Ground-state bootstrap of a Kerr oscillator with two-photon driving

A bosonic mode a has, with no cut-off on the number of quanta,
  H = a†²a² − 2a†a − (a†² + a²) − (a†²a + a†a²).
Bound its lowest eigenvalue E₀ on both sides.

Bounds, including derived ones, are rounded outwards (lower ones down, upper ones up). Widths and growth factors come from the printed numbers, and keep two significant digits.

Means are taken in a ground state, averaged over complex conjugation, so they are real. The equation of motion is
  [a, H] = 2a†a² − 2a†a − a² − 2a† − 2a
For y(m, n) = ⟨a†ᵐaⁿ⟩, stationarity is the recursion
  2(m − n) y(m + 1, n + 1) − (m − 2n) y(m + 1, n) − (2m − n) y(m, n + 1) + 2n y(m + 1, n − 1) + (m − n)(m + n − 3) y(m, n) − 2m y(m − 1, n + 1) + n(n − 1) y(m, n − 1) − m(m − 1) y(m − 1, n) + n(n − 1) y(m, n − 2) − m(m − 1) y(m − 2, n) = 0
Some of its first cases, as ⟨[O, H]⟩ = 0, are
  O = a: 2⟨a†a²⟩ − ⟨a²⟩ − 2⟨a†a⟩ − 4⟨a⟩ = 0
  O = a²: 4⟨a†a³⟩ − 2⟨a³⟩ − 4⟨a†a²⟩ − 2⟨a²⟩ − 4⟨a†a⟩ − 2⟨a⟩ − 2 = 0
  O = a†a²: 2⟨a†²a³⟩ − 3⟨a†²a²⟩ + 2⟨a³⟩ − 4⟨a†a²⟩ − 2⟨a†a⟩ − 2⟨a⟩ = 0
  O = a³: 6⟨a†a⁴⟩ − 3⟨a⁴⟩ − 6⟨a†a³⟩ − 6⟨a†a²⟩ − 6⟨a²⟩ − 6⟨a⟩ = 0
No operator lowers the ground energy, so ⟨O†[H, O]⟩ ≥ 0:
  O = a: −2⟨a†²a²⟩ + 3⟨a†a²⟩ + 2⟨a²⟩ + 2⟨a†a⟩ ≥ 0
  O = a†: 2⟨a†²a²⟩ − 3⟨a†a²⟩ − 2⟨a²⟩ + 2⟨a†a⟩ − 4⟨a⟩ − 2 ≥ 0
  O = a†a: ⟨a†a²⟩ + 4⟨a²⟩ ≥ 0
  O = a²: −4⟨a†³a³⟩ + 6⟨a†²a³⟩ + 4⟨a†a³⟩ + 2⟨a†²a²⟩ + 2⟨a†a²⟩ + 2⟨a²⟩ ≥ 0
  O = a†²: 4⟨a†³a³⟩ − 6⟨a†²a³⟩ − 4⟨a†a³⟩ + 22⟨a†²a²⟩ − 30⟨a†a²⟩ − 10⟨a²⟩ + 16⟨a†a⟩ − 24⟨a⟩ − 4 ≥ 0

By themselves, squares O†O with O above degree 2 add nothing, since their leading terms can't cancel. They count in the rows that impose both ⟨O†O⟩ ≥ 0 and ⟨O†[H, O]⟩ ≥ 0. The table has the least and greatest ⟨H⟩ that the constraints allow, for all O up to a degree, from exactly checked semidefinite duals. The width between them is relative to 0.520, the best upper bound's gain over the best coherent state, whose energy is about −17.548.

constraints | free moments | lower | upper | width | seconds
squares only | 8 | −18.068538 | none | — | 0.009
both, degree 2 | 7 | −18.068538 | −0.872 | 33 | 0.02
both, degree 3 | 10 | −18.068461233 | −7.428 | 20 | 0.04
both, degree 4 | 13 | −18.068461158 | −18.068404 | 1.1×10⁻⁴ | 0.06
both, degree 5 | 16 | −18.068461158 | −18.068461157 | 1.9×10⁻⁹ | 0.1

A trial state with 70 oscillator states gives E₀ ≤ −18.068461157. With constraints left out at degree 4, and a looser tolerance that alone can cost up to 6×10⁻⁹, each bound's distance from the opposite end of the best interval, [−18.068461158, −18.068461157], grows by the factor in brackets:

restriction | lower | upper
O above degree 2 only annihilates | −18.068484 (×23000) | −14.234 (×67000)
O above degree 2 has at most one creation operator | −18.068461161 (×4.0) | −18.058 (×180)
⟨O†[H, O]⟩ ≥ 0 only to degree 3, stationarity kept | −18.068461160 (×3.0) | −18.06831 (×2.6)
⟨O†O⟩ only to degree 3 | −18.068461162 (×5.0) | −14.825 (×57000)

With ⟨H⟩ at most the trial state's energy, the constraints bound other means, beside uncertified values.

mean of | certified at degree 4 | an optimum with squares only
a†a | [5.73469, 5.73470] | 5.73
a†²a² | [30.69370, 30.69371] | 30.69
a† + a | [4.76198, 4.76199] | 4.76
a†² + a² | [10.86629, 10.86630] | 10.87

The best coherent state, rounded to a = 2.4, gives E₀ ≤ −17.510. The ratio ⟨a†²a²⟩/⟨a†a⟩² is in [0.9333, 0.9334], so the number distribution is narrower than Poisson's. The variance of a + a† is in [0.6591, 0.6593], below the vacuum's 1.